Lehmann's and Ritz's bounds from two functions for a quadratic-plus-quartic potential in four dimensions

(a) A particle in four dimensions has H = −∇² + V with V = r⁴/10 + 9r² (ħ²/2m = 1). E₀ < E₁ < … are its levels among radial states. Enclose E₀ and E₁ with 2 × 2 matrices.
(b) As in (a), with V = 2r⁴ + 9r².

Bounds, including those on roots, are rounded outwards (lower ones down, upper ones up). Percentage gaps come from the rounded numbers as printed.

(a) Here ∇²ψ = ψ″ + 3ψ′/r, with weight r³.

The harmonic potential V₀ = 9r² has levels eₙ = 3(4n + 4). Since
  V − V₀ = r⁴/10 ≥ 0
min–max gives E₂ ≥ 36.

Put K = H − 36, and take χ₁ = φ = e^(−3r²/2) and χ₂ = r²φ. Then Kχ₁ = (r⁴/10 − 24)φ and Kχ₂ = (r⁶/10 − 12r² − 8)φ. Averaging over the normalized φ², ⟨rⁿ⁺²⟩/⟨rⁿ⟩ = (n + 4)/6, so ⟨r²⟩ = 2/3, ⟨r⁴⟩ = 2/3, ⟨r⁶⟩ = 8/9, ⟨r⁸⟩ = 40/27, ⟨r¹⁰⟩ = 80/27 and ⟨r¹²⟩ = 560/81. Then
  A₁₁ = (χ₁, Kχ₁) = ⟨r⁴/10 − 24⟩ = 1/15 − 24 = −359/15
  A₁₂ = (χ₁, Kχ₂) = ⟨r⁶/10 − 12r² − 8⟩ = 4/45 − 8 − 8 = −716/45
  A₂₂ = (χ₂, Kχ₂) = ⟨r⁸/10 − 12r⁴ − 8r²⟩ = 4/27 − 8 − 16/3 = −356/27
  B₁₁ = (Kχ₁, Kχ₁) = ⟨r⁸/100 − 24r⁴/5 + 576⟩ = 2/135 − 16/5 + 576 = 15466/27
  B₁₂ = (Kχ₁, Kχ₂) = ⟨r¹⁰/100 − 18r⁶/5 − 4r⁴/5 + 288r² + 192⟩ = 4/135 − 16/5 − 8/15 + 192 + 192 = 10268/27
  B₂₂ = (Kχ₂, Kχ₂) = ⟨r¹²/100 − 12r⁸/5 − 8r⁶/5 + 144r⁴ + 192r² + 64⟩ = 28/405 − 32/9 − 64/45 + 96 + 128 + 64 = 114652/405
and the overlaps are S = [[1, 2/3], [2/3, 2/3]]. A is negative definite, with determinant 126364/2025.

Write E = 36 − s. Ritz's det(A + sS) = 0 is 225s² − 8025s + 63182 = 0, with roots of at least 23.934061 and 11.732604. Lehmann's det(B + sA) = 0 is 852957s² − 30428223s + 239663090 = 0, with roots of at most 23.934118 and 11.73969. The latter is Ritz's method for 1/K on the vectors Kχ, and gives lower bounds on E₀ and E₁, since K has no third negative level.

So 12.065882 ≤ E₀ ≤ 12.065939 and 24.260310 ≤ E₁ ≤ 24.267396, gaps of 0.00047% and 0.058% of the numerical spacing. The uncertified numerical values are 12.0658841 and 24.2611041.

(b) The harmonic potential V₀ = 16r² has levels eₙ = 4(4n + 4). Since
  V − V₀ + 49/8 = 2r⁴ − 7r² + 49/8 = 2(r² − 7/4)² ≥ 0
min–max gives E₂ ≥ 48 − 49/8 = 335/8.

Put K = H − 335/8, and take χ₁ = φ = e^(−2r²) and χ₂ = r²φ. Then Kχ₁ = (2r⁴ − 7r² − 207/8)φ and Kχ₂ = (2r⁶ − 7r⁴ − 79r²/8 − 8)φ. Averaging over the normalized φ², ⟨rⁿ⁺²⟩/⟨rⁿ⟩ = (n + 4)/8, so ⟨r²⟩ = 1/2, ⟨r⁴⟩ = 3/8, ⟨r⁶⟩ = 3/8, ⟨r⁸⟩ = 15/32, ⟨r¹⁰⟩ = 45/64 and ⟨r¹²⟩ = 315/256. Then
  A₁₁ = (χ₁, Kχ₁) = ⟨2r⁴ − 7r² − 207/8⟩ = 3/4 − 7/2 − 207/8 = −229/8
  A₁₂ = (χ₁, Kχ₂) = ⟨2r⁶ − 7r⁴ − 79r²/8 − 8⟩ = 3/4 − 21/8 − 79/16 − 8 = −237/16
  A₂₂ = (χ₂, Kχ₂) = ⟨2r⁸ − 7r⁶ − 79r⁴/8 − 8r²⟩ = 15/16 − 21/8 − 237/64 − 4 = −601/64
  B₁₁ = (Kχ₁, Kχ₁) = ⟨4r⁸ − 28r⁶ − 109r⁴/2 + 1449r²/4 + 42849/64⟩ = 15/8 − 21/2 − 327/16 + 1449/8 + 42849/64 = 52581/64
  B₁₂ = (Kχ₁, Kχ₂) = ⟨4r¹⁰ − 28r⁸ − 45r⁶/2 + 937r⁴/4 + 19937r²/64 + 207⟩ = 45/16 − 105/8 − 135/16 + 2811/32 + 19937/128 + 207 = 55277/128
  B₂₂ = (Kχ₂, Kχ₂) = ⟨4r¹² − 28r¹⁰ + 19r⁸/2 + 425r⁶/4 + 13409r⁴/64 + 158r² + 64⟩ = 315/64 − 315/16 + 285/64 + 1275/32 + 40227/512 + 79 + 64 = 128563/512
and the overlaps are S = [[1, 1/2], [1/2, 3/8]]. A is negative definite, with determinant 25291/512.

Write E = 335/8 − s. Ritz's det(A + sS) = 0 is 64s² − 2720s + 25291 = 0, with roots of at least 28.7593 and 13.7406. Lehmann's det(B + sA) = 0 is 1618624s² − 69116096s + 648877645 = 0, with roots of at most 28.7632 and 13.9374.

So 13.1118 ≤ E₀ ≤ 13.1157 and 27.9376 ≤ E₁ ≤ 28.1344, gaps of 0.026% and 1.3% of the numerical spacing. The uncertified numerical values are 13.11222 and 28.00358.